Weighted cluster bounds for the ionic Hubbard model on the diamond-decorated square lattice at n = 7/10

Spin-½ electrons move on an infinite two-dimensional lattice with sites A, B, C, D and E in each cell. Each cell's bonds, with the far end's cell offset in brackets, are A–B, A–C, A–D, A–E, B–A(1,0), C–A(1,0), D–A(0,1), E–A(0,1). Coordination numbers are 8 for A, and 2 for B, C, D and E.

  H = −Σ_bonds t T_ij + Σ_sites [U d_i + ε n_i],

with T_ij = Σ_σ (c†_iσ c_jσ + h.c.), n_i = n_i↑ + n_i↓ and d_i = n_i↑ n_i↓. Here t = 1 and U = 4; ε = 0.5 on A; ε = −0.5 on B, C, D and E. There are n = 7/10 electrons per site, or 7/2 per cell, and e is the ground-state energy per site. How well do clusters of 2 to 9 sites, and stars, bound e from below?

Bounds are rounded outwards (lower ones down, upper ones up), and levels are rounded down unless marked “about”; a tiny safety margin can shift even round values. Unless stated otherwise, gaps and percentages come from the printed numbers.

Single bonds. Sharing each site's terms equally among its bonds writes H − μ Σ n_i, with μ = −2.4, as a sum of two-site operators h.
  8 per cell (1 = A, 2 = B): h = −T_12 + 0.5 d_1 + 2 d_2 + 0.3625 n_1 + 0.95 n_2. Its covalent and two ionic singlets form [[1.3125, −√2, −√2], [−√2, 1.225, 0], [−√2, 0, 3.9]]. With N = 0 to 4 electrons the lowest levels are 0, −0.3861, −0.3912, 1.7732 and 5.125.
A cell has ⟨Σ n_i⟩ = 3.5, so e ≥ [8 × (−0.3912) − 2.4 × 3.5]/5 ≥ −2.3060.

Stars. Give each site its own terms and half of each of its bonds. Its neighbours then enter through a single orbital 2, with hopping ½√(Σt²).
  A: Σt² = 8 × 1², so h = −√2 T_12 + 4 d_1 + 0.5 n_1, with lowest levels 0, 0.25 − 0.25√33 ≥ −1.1862, −2.0347, 2.75 − 0.25√113 ≥ 0.0924 and 5 for N = 0 to 4.
  B, C, D and E: Σt² = 2 × 1², so h = −√0.5 T_12 + 4 d_1 − 0.5 n_1, with lowest levels 0, −1, −1.4268, 1.25 − 0.25√57 ≥ −0.6375 and 3 for N = 0 to 4.
So e ≥ [−2.0347 + 4 × (−1.4268)]/5 ≥ −1.5484.

Upper bounds come from trial states. Uncorrelated sites, filled at random so as to minimize just the on-site terms, have energy −0.35. A Hartree–Fock state in a doubled cell (local spins up to 0.38, hardly any net spin, densities that differ by up to 0.49 on equivalent sites) gives e ≤ −0.9920. Separate strips holding 7/8 of the bonds, in matrix-product states of bond dimension 120, give e ≤ −0.9921. A gap is the distance from a lower bound to −0.9921, relative to the energy −0.35 + 0.9921 = 0.6421 gained over the uncorrelated sites.

Anderson's clusters. Averaging a ground state over the lattice's symmetries keeps its energy and gives equivalent terms equal means. The equivalent sites are B ~ C ~ D ~ E. So if a cluster operator h has the same total coefficient, for each type of term, as one cell of H − μ Σ n_i, then 5e − 3.5μ = ⟨h⟩, which is at least the lowest level λ of h over all sectors of particle number and Sᶻ. Each bound has its own best μ, and a cluster's means refer to a mixture of the lowest states of h with the right density. The table gives the lower bound on e when each total is shared equally, and when the shares are optimized. Sites are named by position, so B10 is site B of cell (1,0).
row | sites | shape | bonds | largest sector | equal weights | optimized | gap | seconds
(a) | A00 B00 C00 | path | 2 | 9 | −2.0501 | −2.0501 | 165% | <0.1
(b) | A00 B00 A10 | path | 2 | 9 | −2.0223 | −2.0223 | 160% | <0.1
(c) | A00 B00 C00 A10 | 4-ring | 4 | 36 | −1.5403 | −1.5403 | 85% | <0.1
(d) | A00 B00 C00 D00 A10 | 4-ring, one dangling site | 5 | 100 | −1.5475 | −1.4836 | 77% | 0.2
(e) | A00 B00 C00 D00 E00 A01 | 4-ring, two dangling sites | 6 | 400 | −1.5423 | −1.4566 | 72% | 0.4
(f) | A00 B00 C00 D00 A01 A10 | 4-ring, two dangling sites | 6 | 400 | −1.6176 | −1.4807 | 76% | 0.4
(g) | A00 B00 C00 D00 E00 A01 A10 | two 4-rings | 8 | 1225 | −1.4602 | −1.3931 | 62% | 0.7
(h) | A00 B00 C00 D00 E00 A01 B01 A10 | two 4-rings, one dangling site | 9 | 4900 | −1.4586 | −1.3881 | 62% | 4
(i) | A01 B01 C01 A10 D10 E10 A11 B11 | two 4-rings, one dangling site | 9 | 4900 | −1.4451 | −1.3321 | 53% | 4
(j) | A00 B00 C00 D00 E00 A01 B01 C01 A10 | two 4-rings, two dangling sites | 10 | 15876 | −1.4585 | −1.3801 | 60% | 32
With equal weights (d), (e), (f) and (j) each lose to some smaller cluster. Optimized, (g) with 7 sites beats every equal-weight row.

Number the sites as listed, from 1. Row (d) has bonds 12 13 14 25 35. Its optimized weights, at μ = 0.27, round to
  h = −4.03(T_12 + T_13)/2 − T_14 − 2.97(T_25 + T_35)/2 + 3.17 d_1 + 0.83 d_5 + 15.11(d_2 + d_3)/2 + 0.89 d_4 + 0.11 n_1 + 0.12 n_5 − 3.12(n_2 + n_3)/2 + 0.04 n_4.
With 0, 1, 2, … electrons the lowest levels are about 0.00, −4.42, −7.98, −8.361, −8.369, −8.28, −6.89, −5.19, −1.25, 6.03, 14.30. The proved minimum gives e ≥ [−8.3691 + 0.27 × 3.5]/5 ≥ −1.4849. A separate certificate, not shown, has less rounded coefficients, and its own minimum over all particle numbers gives −1.4836.

Row (e) has bonds 12 13 14 15 46 56. Its optimized weights, at μ = 0.29, round to
  h = −1.7(T_12 + T_13)/2 − 4.03(T_14 + T_15)/2 − 2.27(T_46 + T_56)/2 + 3.02 d_1 + 0.98 d_6 + 2.37(d_2 + d_3)/2 + 13.63(d_4 + d_5)/2 + 0.27 n_1 − 0.06 n_6 − 0.15(n_2 + n_3)/2 − 3.01(n_4 + n_5)/2.
The levels are about 0.00, −4.14, −7.46, −7.97, −8.298, −8.297, −8.03, −7.12, −5.69, −3.95, −0.27, 6.45, 14.10. The proved minimum gives e ≥ [−8.2979 + 0.29 × 3.5]/5 ≥ −1.4566.

Row (i) has bonds 12 13 27 37 45 46 57 67 78. In its certificate, at μ = 0.16, h is the sum over rows of the coefficient times the average of the operators.
operators | equal share | mean at equal shares (uncertified) | optimized coefficient, rounded
T_ij, total −8:
  T_12, T_13, T_45, T_46 | 4/9 | 1.04 | −1.34
  T_27, T_37, T_57, T_67 | 4/9 | 0.70 | −5.52
  T_78 | 1/9 | 0.79 | −1.14
d_i on A, total 4:
  d_1, d_4 | 2/3 | 0.06 | 0.44
  d_7 | 1/3 | 0.09 | 3.56
d_i on B, C, D and E, total 16:
  d_2, d_3, d_5, d_6 | 4/5 | 0.04 | 14.14
  d_8 | 1/5 | 0.01 | 1.86
n_i on A, total 0.34:
  n_1, n_4 | 2/3 | 0.59 | −0.03
  n_7 | 1/3 | 0.66 | 0.37
n_i on B, C, D and E, total −2.64:
  n_2, n_3, n_5, n_6 | 4/5 | 0.69 | −2.56
  n_8 | 1/5 | 0.85 | −0.08
The levels are about 0.00, −3.16, −5.72, −6.42, −7.05, −7.222, −7.220, −7.203, −7.13, −6.70, −6.07, −4.29, −1.88, 0.85, 3.61, 9.00, 15.40. The proved minimum gives e ≥ [−7.2219 + 0.16 × 3.5]/5 ≥ −1.3324. A separate certificate with less rounded coefficients gives −1.3321. Equal weights let ⟨T_12⟩ exceed ⟨T_27⟩ by 0.34, and the optimum brings both to about 0.80.

Reweighting (i) gains 0.1130, or 25% of its gap at equal weights. By the unrounded bounds of separate runs, reweighting only T_ij gives 45% of that gain, only n_i gives 9% and only d_i gives 5%. Reweighting all but T_ij gives 21%, all but n_i gives 87% and all but d_i gives 81%.

The gap 0.3400 of (i) splits among the terms of H by the difference of their uncertified means:
term | coefficient per site | mean in the bound | in the best trial state | part of the gap
T_ij | −1.6 | 0.7986 | 0.5386 | 0.4160
d_i on A | 0.8 | 0.0958 | 0.0634 | −0.0259
d_i on B, C, D and E | 3.2 | 0.0235 | 0.0138 | −0.0310
n_i on A | 0.1 | 0.7194 | 0.6230 | −0.0096
n_i on B, C, D and E | −0.4 | 0.6952 | 0.7193 | −0.0096
These approximate parts add up to 0.3399.

Result: −1.3321 ≤ e ≤ −0.9921, a gap of 53%. The lower bound comes from the separate certificate for row (i).